Extended Bose–Hubbard model on the rock-salt lattice at filling 1

Each site of the infinite rock-salt lattice (simple cubic, with A and B sites alternating) holds any number of bosons, n = b†b. An A site (1/2 of all) has 6 neighbours, and a B site has 6 neighbours.
H = −Σ_⟨ij⟩ K_ij + Σ_⟨ij⟩ n_i n_j + Σ u_i, with K_ij = b_i†b_j + h.c. and u = (5/2)n(n − 1), to which B sites add 3n.
Bound e, the lowest energy per site at mean density ⟨n⟩ = 1.

Bounds and percentage ranges are rounded outwards (lower ends down, upper ends up). Gaps and other percentages come from the printed numbers.

Anderson's bound writes H as a sum of overlapping cluster Hamiltonians h, each at least its lowest level. A chemical potential handles the density: replacing u by v = u − n shifts e by −1. Each h conserves N = Σ n, so small N can be diagonalized (levels at or near the minimum are rounded down, to certified floors). For the tail of large N, h is bounded by a sum of one-site floors, since ±K_ij ≤ n_i + n_j, and n_i n_j ≥ 0.
A bond, from A to B, has h = −K₁₂ + n₁n₂ + (1/6)v₁ + (1/6)v₂. On |0, 2⟩, |1, 1⟩, |2, 0⟩ it is [3/2, −√2, 0; −√2, 7/6, −√2; 0, −√2, 1/2]. For N = 0…5 the lowest levels are 0, −0.947, −0.985, −0.114, 1.664, 4.345. For whole n the floor is (5/12)n² − (19/12)n ≥ n − 4 on A and (5/12)n² − (13/12)n ≥ n − 2.5 on B, so h ≥ N − 6.5, which is at least −0.5 from N = 6 on. So e ≥ 1 + 3 × (−0.985) ≥ −1.955.

Trial states bound e from above. The best Gutzwiller product of one-site states that was found has probabilities P(0), P(1), … ≈ 0.113, 0.465, 0.341, 0.074, 0.007, <0.001, … with |⟨b⟩| = 1.11 on A, and 0.507, 0.393, 0.090, 0.009, 0.001, <0.001, … with |⟨b⟩| = 0.77 on B. From its unrounded amplitudes, on-site energy 2.719, neighbours' interaction 2.527 and hopping −5.129 give e ≤ 0.117. Products of clusters of 2 sites, holding 1/6 of the bonds, give 0.086. Those of 4 sites, holding 1/3 of the bonds, give 0.054.

In the table, a cluster's bonds first have equal weights within a class, each with its share of its ends. Then each u, n, K_ij and n_i n_j gets its own weight. The chemical potential is optimized for every entry. Sectors up to the listed N are certified one by one, on symmetric states, which hold the lowest level by Perron–Frobenius. A star is all the bonds at one site. An asterisk means that the tail's floor is reached, so a higher N could do better. Gaps from the reweighted bounds to 0.054 are relative to T = 5.14, the size of the hopping energy in the cluster product.
clusters | sites | N ≤ | states in the largest sector | e ≥ (equal) | e ≥ (reweighted) | gap | seconds
bonds | 2 | 24 | 25 | −1.955 | −1.955 | 39% | 0.2
4-rings | 4 | 15 | 240 | −0.903 | −0.903 | 19% | 0.3
two 4-rings on one bond | 6, 6 | 22 | 40690 | −0.660* | −0.621* | 13% | 25
stars | 7, 7 | 32 | 11447 | −0.395* | −0.331* | 7.5% | 11

For the stars, leaving the weights of n, of u or of the bonds unoptimized gives −0.380, −0.381 or −0.385. With all weights free, also making equivalent sites agree on every P(n) up to n = 4 gives −0.322. Thus −0.322 ≤ e ≤ 0.054, and the Gutzwiller bound is too high by 1.2% to 8.6% of T.

With the hopping scaled by s, using reweighted 4-rings:
s | e ≥ | Gutzwiller e ≤ | its largest |⟨b⟩|
1/4 | 2.314 | 2.501 | <0.01
1/2 | 1.589 | 2.237 | 1.07
3/4 | 0.426 | 1.319 | 1.13
5/4 | −2.301 | −1.213 | 1.09
3/2 | −3.733 | −2.603 | 1.08
2 | −6.647 | −5.468 | 1.06
As e is concave in s, the true hopping energy at s = 1 is at least (−6.647 − 0.054)/1 = −6.701 and at most (0.054 − 1.589)/0.5 = −3.07.